A screened interlayer exciton in a magnetic field

For layers 1 apart with screening length r₀ = 10, the attraction is modelled as v = ∫₀^∞ e^(−t) dt/√(r² + 1 + 100t²). In excitonic units the relative motion in the continuum plane has H = −½∇² + V, with V = −v + 0.00125r² for equal masses and zero pseudomomentum in a field B = 0.1. Enclose E, the third level with angular momentum m = 0.

Bounds are rounded outwards (lower ones down, upper ones up), and coefficients so as to lower each tangent and raise the parabola. Gaps and percentages come from the printed numbers.

Near 0, v ≈ 0.2510, and far out v ≈ 1/r − 100.5/r³. Since V ≥ −1/r, the Coulomb level with two nodes, n = 5/2, gives E ≥ −1²/(2·2.5²) = −2/25. V is convex in 1/r, so it lies above its tangent at r = 6.4, 0.115 − 1.056/r. Hence E ≥ 0.115 − 1.056²/(2·2.5²) ≥ 0.0257. V is concave in r², so it lies below the parabola −0.1051 + 0.001552r² that touches at r = 9.5. Its frequency is ω = √0.003104, so E ≤ −0.1051 + 5ω ≤ 0.1735.

Some values, each from the unrounded v:
r | r·v | V | tangent | parabola
0.3 | 0.0741 | −0.247 | −3.41 | −0.105
0.9 | 0.202 | −0.223 | −1.06 | −0.104
2 | 0.361 | −0.175 | −0.413 | −0.0989
4 | 0.529 | −0.112 | −0.149 | −0.0803
6 | 0.631 | −0.0602 | −0.0610 | −0.0492
9 | 0.728 | 0.0203 | −0.00233 | 0.0206
10 | 0.752 | 0.0498 | 0.00940 | 0.0501
20 | 0.880 | 0.456 | 0.0622 | 0.516
40 | 0.954 | 1.98 | 0.0886 | 2.38

Temple's E ≥ ⟨H⟩ − variance/(ρ − ⟨H⟩) needs a floor ρ under all but three levels of m = 0. The tangent at r = 7.8, with n = 7/2, gives 0.1977 − 1.645²/(2·3.5²) ≥ 0.0872, which is below E. Counting nodes in a staircase below V gives ρ = 0.256.

Lehmann's and Ritz's bounds from (1 + αr)exp(−αr), with a geometric sequence of α chosen afresh in each row. The moments (uncertified) are Ritz's, and the variance is that of the mixture with the highest Temple bound. Gaps are relative to the last ⟨v⟩.
functions | first α | ratio | ⟨r⟩ | ⟨v⟩ | variance | lower | upper | gap/⟨v⟩ | seconds, given the α
3 | 0.39 | 1.2 | 8.19 | 0.115 | 0.0065 | 0.04 | 0.20 | 1.6 | 0.1
4 | 0.4 | 1.3 | 9.49 | 0.0957 | 0.0056 | 0.105 | 0.172 | 0.69 | 0.04
5 | 0.5 | 1.2 | 9.17 | 0.0957 | 0.0020 | 0.139 | 0.161 | 0.22 | 0.04
7 | 0.4 | 1.2 | 8.76 | 0.0973 | 7.0e-4 | 0.1491 | 0.1546 | 0.056 | 0.05
10 | 0.5 | 1.2 | 8.59 | 0.0978 | 9.5e-5 | 0.15199 | 0.15269 | 0.0072 | 0.07
14 | 0.2 | 1.2 | 8.59 | 0.0978 | 2.6e-5 | 0.15247 | 0.15259 | 0.0012 | 0.09
19 | 0.1 | 1.2 | 8.59 | 0.0978 | 2.4e-6 | 0.152549 | 0.152569 | 2.0e-4 | 0.1

So 0.152549 ≤ E ≤ 0.152569. Half of the variance comes from r < 15 with three functions, and from r < 11 with 19. Relative to ⟨v⟩, the earlier lower bounds fall short of the best upper one by 238% (Coulomb) and 130% (tangent).

Some low levels:
m, level | tangent | parabola | lower | upper
0, 1 | −0.1449 | −0.0861 | −0.104110 | −0.104108
1, 1 | −0.0436 | −0.0068 | −0.017221 | −0.017212
0, 2 | −0.0436 | 0.0576 | 0.037197 | 0.037200
2, 1 | 0.0257 | 0.0576 | 0.050961 | 0.050964
1, 2 | 0.0257 | 0.1168 | 0.100561 | 0.100569
0, 3 | 0.0257 | 0.1735 | 0.152549 | 0.152569
So 2p lies at least 0.0544 below 2s.